Frustration among nine commuting Pauli strings on five qubits

Each site has a spin ½ with Pauli matrices X, Y, Z, and a string is a product of these. Using the relations among its commuting terms, find the lowest eigenvalue E₀ of
  (a) H = −4Z₁X₂ + 5X₁Z₂Z₃ − 2Y₁Y₂Z₃ − 5Z₁X₃Y₅ − 4X₂X₃X₄ − 4Z₃Y₄X₅ + 5Y₁Z₂Y₃Y₅ + 4Z₁X₂X₄Y₅ − 2Z₁Y₃Y₄Z₅
  (b) H = −2X₁X₂ − 2Z₄X₅ − 2Z₁Z₂X₃ − X₁Z₃X₅ + 2X₃Y₄Z₅ − 2X₃X₄Y₅ − Z₁Y₂Y₃X₅ + Z₁Z₂Y₄Z₅ − 2X₁Y₃X₄Z₅
  (c) H = −5Z₁X₂ − 5X₄X₅ + 5X₂X₃X₄ − 5Z₃Y₄Y₅ − 2X₁Y₂Y₃X₅ − 2Y₁Z₂Y₃X₅ − 4Y₁Y₂Z₄Z₅ − 3Z₁Y₃Y₄Z₅ − 4X₂Y₃Z₄Y₅

(a) Give each string the sign that H favours: g₁ = Z₁X₂, g₂ = −X₁Z₂Z₃, g₃ = Y₁Y₂Z₃, g₄ = Z₁X₃Y₅, g₅ = X₂X₃X₄, g₆ = Z₃Y₄X₅, g₇ = −Y₁Z₂Y₃Y₅, g₈ = −Z₁X₂X₄Y₅, g₉ = Z₁Y₃Y₄Z₅. With the projectors uₖ = (1 − gₖ)/2,
  H = −35 + 8u₁ + 10u₂ + 4u₃ + 10u₄ + 8u₅ + 8u₆ + 10u₇ + 8u₈ + 4u₉.

Where a product is −1, at least one factor is −1. Among the frustrated products are
  g₁g₂g₃ = (−Y₁Y₂Z₃)(Y₁Y₂Z₃) = −1, so u₁ + u₂ + u₃ ≥ 1
  g₄g₅g₈ = (Z₁X₂X₄Y₅)(−Z₁X₂X₄Y₅) = −1, so u₄ + u₅ + u₈ ≥ 1
  g₄g₆g₉ = (−Z₁Y₃Y₄Z₅)(Z₁Y₃Y₄Z₅) = −1, so u₄ + u₆ + u₉ ≥ 1
  g₂g₅g₇g₈ = (X₁Y₂Y₃X₄)(−Y₁Z₂Y₃Y₅)(−Z₁X₂X₄Y₅) = (Z₁X₂X₄Y₅)(−Z₁X₂X₄Y₅) = −1, so u₂ + u₅ + u₇ + u₈ ≥ 1
With weights 4, 6, 4 and 2 they add up to 4u₁ + 6u₂ + 4u₃ + 10u₄ + 8u₅ + 4u₆ + 2u₇ + 8u₈ + 4u₉ ≥ 16. No coefficient exceeds H's, so E₀ ≥ −35 + 16 = −19.

The strings g₁, g₂, g₄, g₅ and g₆ are independent, so some state has g₁ = g₂ = g₄ = g₅ = g₆ = 1. In it
  g₃ = −g₁g₂ = −1
  g₇ = g₂g₄ = 1
  g₈ = −g₄g₅ = −1
  g₉ = −g₄g₆ = −1
It pays for g₃, g₈ and g₉, and has energy −35 + 4 + 8 + 4 = −19. The bounds meet, so E₀ = −19.

(b) Let g₁ = X₁X₂, g₂ = Z₄X₅, g₃ = Z₁Z₂X₃, g₄ = X₁Z₃X₅, g₅ = −X₃Y₄Z₅, g₆ = X₃X₄Y₅, g₇ = Z₁Y₂Y₃X₅, g₈ = −Z₁Z₂Y₄Z₅, g₉ = X₁Y₃X₄Z₅. Then
  H = −15 + 4u₁ + 4u₂ + 4u₃ + 2u₄ + 4u₅ + 4u₆ + 2u₇ + 2u₈ + 4u₉.

Among the frustrated products are
  g₄g₆g₉ = (−X₁Y₃X₄Z₅)(X₁Y₃X₄Z₅) = −1, so u₄ + u₆ + u₉ ≥ 1
  g₁g₂g₇g₈g₉ = (X₁X₂Z₄X₅)(Z₁Y₂Y₃X₅)(−Z₁Z₂Y₄Z₅)(X₁Y₃X₄Z₅) = (Y₁Z₂Y₃Z₄)(−Z₁Z₂Y₄Z₅)(X₁Y₃X₄Z₅) = (−X₁Y₃X₄Z₅)(X₁Y₃X₄Z₅) = −1, so u₁ + u₂ + u₇ + u₈ + u₉ ≥ 1
With weights 2 and 2 they add up to 2u₁ + 2u₂ + 2u₄ + 2u₆ + 2u₇ + 2u₈ + 4u₉ ≥ 4, so E₀ ≥ −15 + 4 = −11.

The strings g₁, g₂, g₃, g₄ and g₅ are independent, so some state has g₁ = g₂ = g₃ = g₄ = g₅ = 1. In it
  g₆ = g₂g₅ = 1
  g₇ = g₁g₃g₄ = 1
  g₈ = g₃g₅ = 1
  g₉ = −g₂g₄g₅ = −1
It pays for g₉, and has energy −15 + 4 = −11. The bounds meet, so E₀ = −11.

(c) Let g₁ = Z₁X₂, g₂ = X₄X₅, g₃ = −X₂X₃X₄, g₄ = Z₃Y₄Y₅, g₅ = X₁Y₂Y₃X₅, g₆ = Y₁Z₂Y₃X₅, g₇ = Y₁Y₂Z₄Z₅, g₈ = Z₁Y₃Y₄Z₅, g₉ = X₂Y₃Z₄Y₅. Then
  H = −35 + 10u₁ + 10u₂ + 10u₃ + 10u₄ + 4u₅ + 4u₆ + 8u₇ + 6u₈ + 8u₉.

Among the frustrated products are
  g₁g₅g₆ = (−Y₁Z₂Y₃X₅)(Y₁Z₂Y₃X₅) = −1, so u₁ + u₅ + u₆ ≥ 1
  g₃g₄g₉ = (−X₂Y₃Z₄Y₅)(X₂Y₃Z₄Y₅) = −1, so u₃ + u₄ + u₉ ≥ 1
  g₁g₂g₃g₄g₈ = (Z₁X₂X₄X₅)(−X₂X₃X₄)(Z₃Y₄Y₅)(Z₁Y₃Y₄Z₅) = (−Z₁X₃X₅)(Z₃Y₄Y₅)(Z₁Y₃Y₄Z₅) = (−Z₁Y₃Y₄Z₅)(Z₁Y₃Y₄Z₅) = −1, so u₁ + u₂ + u₃ + u₄ + u₈ ≥ 1
With weights 4, 8 and 2 they add up to 6u₁ + 2u₂ + 10u₃ + 10u₄ + 4u₅ + 4u₆ + 2u₈ + 8u₉ ≥ 14, so E₀ ≥ −35 + 14 = −21.

The strings g₁, g₂, g₃, g₄ and g₅ are independent, so some state has g₁ = g₂ = g₃ = g₅ = 1, g₄ = −1. In it
  g₆ = −g₁g₅ = −1
  g₇ = −g₁g₃g₄g₅ = 1
  g₈ = −g₁g₂g₃g₄ = 1
  g₉ = −g₃g₄ = 1
It pays for g₄ and g₆, and has energy −35 + 10 + 4 = −21. The bounds meet, so E₀ = −21.